Sobolev's inequality for an ellipsoidal well

A particle in three dimensions has H = −∇² − λv (ħ²/2m = 1), with v = s²/(s² + 1)⁴ and s² = x² + xy + 4y² + 2yz + z². Enclose the coupling λ* above which it binds.

Bounds are rounded outwards (lower ones down, upper ones up). Their gap and ratio come from the rounded numbers as printed.

Sobolev's inequality ∫|∇ψ|² ≥ 3(π/2)^(4/3)‖ψ‖₆² and Hölder's exclude binding while λ(∫v^(3/2))^(2/3) ≤ 3(π/2)^(4/3). The form s² has the matrix [[1, 1/2, 0], [1/2, 4, 1], [0, 1, 1]], with determinant 11/4 and trace 6. As ∫s²v^(3/2) ds = 1/60, ∫v^(3/2) = 4π·(1/60)/√(11/4) = 2√11·π/165, and λ* ≥ 3(2475π²/64)^(1/3) > 21.76.

For a trial function f(s), cut off far out, |∇s|² averages to a third of the trace. Here f = 1/√(s² + 1) has ∫s²f′² ds = 3π/16 and ∫s²vf² ds = 3π/256, so λ* ≤ 2·(3π/16)/(3π/256) = 32.

So 21.76 ≤ λ* ≤ 32.00, a gap of 32% of the upper bound. The bounds' ratio is 1.47, of which a factor 1.43 is the arithmetic over the geometric mean of the matrix's eigenvalues.